A quantum dot of 21 unit cubes in four layers

Layer 1:
A · · ·
B C · ·
D E · ·
F G · ·

Layer 2:
· · · ·
· · · ·
H I · ·
J K · ·

Layer 3:
· · · ·
· · · ·
L M · ·
N O P Q

Layer 4:
· · · ·
· · · ·
R S · ·
T U · ·

Layers are stacked along z, with x to the right and y up the page. Bound the lowest eigenvalue λ of the continuum −∇² in the union of A to U, with ψ = 0 on its surface. Which shared faces matter most to the lower bound?

Bounds are rounded outwards (lower ones down, upper ones up). Gaps and losses come from the printed bounds.

Enlarging the dot lowers λ, so the enclosing 4×4×4 box gives λ ≥ π²(1/16 + 1/16 + 1/16) ≥ 1.850. The ball of the same volume 21, with a radius just under 1.7115, lies lower too (Faber–Krahn), so λ ≥ π²/1.7115² ≥ 3.369. Along a wall-to-wall chord of length ℓ, the kinetic energy is at least π²/ℓ² per unit probability. Summed over the axis-parallel chords through a point, 1/ℓ² is 1/16 + 1/16 + 1/4 = 3/8 in D, F, N and O; 1/16 + 1/9 + 1/4 = 61/144 in E and G; 1/16 + 1/4 + 1/4 = 9/16 in H, I, J, K, L, M, R, S, T and U; 1/16 + 1/4 + 1 = 21/16 in B; 1/9 + 1/4 + 1 = 49/36 in C; 1/16 + 1 + 1 = 33/16 in A, P and Q. So λ ≥ 3π²/8 ≥ 3.701.

A plane section, which costs at least its own lowest level (certified separately), can replace two of the chords. Each cube then pays for its section and for the chord normal to it.

normal | sections and their lower bounds | a cheapest cube | λ ≥
x | ABDFHJLNRT, CEGIKMOSU 3.04; P, Q 19.73 | N: 3.04 + π²/16 | 3.65
y | FGJKNOPQTU 2.88; DEHILMRS 3.08; BC 12.33; A 19.73 | F: 2.88 + π²/16 | 3.49
z | ABCDEFG 3.49; LMNOPQ 4.69; HIJK, RSTU 4.93 | D: 3.49 + π²/16 | 4.10

The inscribed 2×2×4 box DEFGHIJKLMNORSTU gives λ ≤ 9π²/16 ≤ 5.552. A better trial state mixes the normalized ground states of three boxes, each extended by zero: u₁ on DEFGHIJKLMNORSTU (2×2×4, level 5.552), u₂ on BCDEFG (2×3×1, level 13.44) and u₃ on NOPQ (4×1×1, level 20.36). Where they overlap, (∫uᵢuⱼ, ∫∇uᵢ·∇uⱼ) is (0.194, 0.814) for u₁u₂; (0.208, 0.773) for u₁u₃. These are rounded to the safe side, and ψ = 50u₁ + 2u₂ + u₃ has ∫ψ² ≥ 2564.6 and ∫|∇ψ|² ≤ 14194.22, so λ ≤ 5.535.

Hersch's method gives each shared face its own number p, and adds p∫ψ² over that face to the energy on one side and −p∫ψ² on the other, which changes nothing in total. Each cube then separates into intervals with these Robin coefficients at their ends (∞ at walls), and λ is at least the lowest cube's level. The table gives each interval's two coefficients and its ground state, with rounded constants and coordinates measured within the cube, and adds up the exact levels, each rounded down.

cube | x ends: ground state | y | z | level ≥
A | (∞, ∞): sin(πx) | (−3.79, ∞): sinh(3.79(1−y)) | (∞, ∞): sin(πz) | 9.869 − 14.335 + 9.869 = 5.403
B | (∞, 0.03): sin(1.59x) | (−2.65, 3.79): sinh(2.65(1−y) + 0.86) | (∞, ∞): sin(πz) | 2.527 − 6.998 + 9.869 = 5.398
C | (−0.03, ∞): sin(1.55(1−x)) | (−2.65, ∞): sinh(2.62(1−y)) | (∞, ∞): sin(πz) | 2.407 − 6.876 + 9.869 = 5.400
D | (∞, 0): sin(πx/2) | (0.09, 2.65): sin(1.21(1−y) + 0.43) | (∞, −0.46): sin(1.21z) | 2.467 + 1.475 + 1.455 = 5.397
E | (0, ∞): cos(πx/2) | (0.1, 2.65): sin(1.22(1−y) + 0.43) | (∞, −0.47): sin(1.20z) | 2.467 + 1.490 + 1.431 = 5.388
F | (∞, 0.01): sin(1.58x) | (∞, −0.09): sin(1.51y) | (∞, −0.78): sin(0.795z) | 2.487 + 2.284 + 0.631 = 5.402
G | (−0.01, ∞): sin(1.56(1−x)) | (∞, −0.1): sin(1.50y) | (∞, −0.76): sin(0.828z) | 2.447 + 2.263 + 0.686 = 5.396
H | (∞, −0.03): sin(1.55x) | (0.06, ∞): sin(1.61(1−y)) | (0.46, 0): cos(0.630(1−z)) | 2.407 + 2.585 + 0.397 = 5.389
I | (0.03, ∞): sin(1.59(1−x)) | (0.02, ∞): sin(1.58(1−y)) | (0.47, −0.04): cos(0.599z − 0.67) | 2.527 + 2.507 + 0.358 = 5.392
J | (∞, −0.05): sin(1.54x) | (∞, −0.06): sin(1.53y) | (0.78, 0.05): cos(0.821z − 0.76) | 2.366 + 2.345 + 0.673 = 5.384
K | (0.05, ∞): sin(1.60(1−x)) | (∞, −0.02): sin(1.56y) | (0.76, −0.16): cos(0.630z − 0.88) | 2.566 + 2.427 + 0.396 = 5.389
L | (∞, −0.09): sin(1.51x) | (0.01, ∞): sin(1.58(1−y)) | (0, 0.79): cos(0.787z) | 2.284 + 2.487 + 0.619 = 5.390
M | (0.09, ∞): sin(1.63(1−x)) | (−0.2, ∞): sin(1.43(1−y)) | (0.04, 0.83): cos(0.832z − 0.048) | 2.644 + 2.050 + 0.692 = 5.386
N | (∞, −0.03): sin(1.55x) | (∞, −0.01): sin(1.56y) | (−0.05, 0.75): cos(0.730z + 0.068) | 2.407 + 2.447 + 0.533 = 5.387
O | (0.03, 3.78): sin(1.27(1−x) + 0.32) | (∞, 0.2): sin(1.69y) | (0.16, 0.98): cos(0.961z − 0.17) | 1.613 + 2.851 + 0.922 = 5.386
P | (−3.78, 3.79): sinh(3.78(1−x) + 3.3) | (∞, ∞): sin(πy) | (∞, ∞): sin(πz) | −14.289 + 9.869 + 9.869 = 5.449
Q | (−3.79, ∞): sinh(3.79(1−x)) | (∞, ∞): sin(πy) | (∞, ∞): sin(πz) | −14.335 + 9.869 + 9.869 = 5.403
R | (∞, −0.06): sin(1.53x) | (−0.01, ∞): sin(1.56(1−y)) | (−0.79, ∞): sin(0.777(1−z)) | 2.345 + 2.447 + 0.604 = 5.396
S | (0.06, ∞): sin(1.61(1−x)) | (−0.07, ∞): sin(1.52(1−y)) | (−0.83, ∞): sin(0.702(1−z)) | 2.585 + 2.325 + 0.492 = 5.402
T | (∞, −0.13): sin(1.48x) | (∞, 0.01): sin(1.58y) | (−0.75, ∞): sin(0.845(1−z)) | 2.200 + 2.487 + 0.713 = 5.400
U | (0.13, ∞): sin(1.65(1−x)) | (∞, 0.07): sin(1.61y) | (−0.98, ∞): sin(0.244(1−z)) | 2.720 + 2.605 + 0.059 = 5.384

Hence λ ≥ 5.384, set by J and U, which beats the planes' 4.10. Subdividing tightens this. Each row below uses the optimal p on its grid for the lower bound, and Rayleigh–Ritz with piecewise triquadratic functions for the upper one. Graded parts grow as 1:3:5 from both ends.

parts per side | numbers p | functions | lower | upper | gap/upper | time
1 | 34 | 75 | 5.390 | 5.519 | 2.3% | 10 ms
2 equal | 388 | 927 | 5.416 | 5.473 | 1.0% | 60 ms
4 equal | 3568 | 8991 | 5.439 | 5.466 | 0.49% | 0.9 s
4 graded | 3568 | 8991 | 5.446 | 5.464 | 0.33% | 1.1 s
6 graded | 12564 | 32255 | 5.4539 | 5.4626 | 0.16% | 12 s

The undivided cubes give 5.390 with optimal p. Here one face at a time is held at p = 0, a plain Neumann cut, and the others are re-optimized.

face | size of its best p | λ ≥ | loss
O–P | 3.79 | 5.154 | 0.236
O–U | 0.98 | 5.328 | 0.062
C–E or B–D | 2.65 | 5.341 | 0.049
M–S | 0.83 | 5.352 | 0.038
F–J | 0.79 | 5.356 | 0.034
L–R | 0.79 | 5.358 | 0.032
G–K | 0.76 | 5.359 | 0.031
N–T | 0.76 | 5.361 | 0.029
E–I | 0.47 | 5.374 | 0.016
D–H | 0.46 | 5.374 | 0.016
M–O | 0.20 | 5.381 | 0.009
K–O | 0.16 | 5.386 | 0.004
L–M | 0.09 | 5.389 | 0.001
T–U | 0.13 | 5.390 | <0.001

No other face costs more than the last row.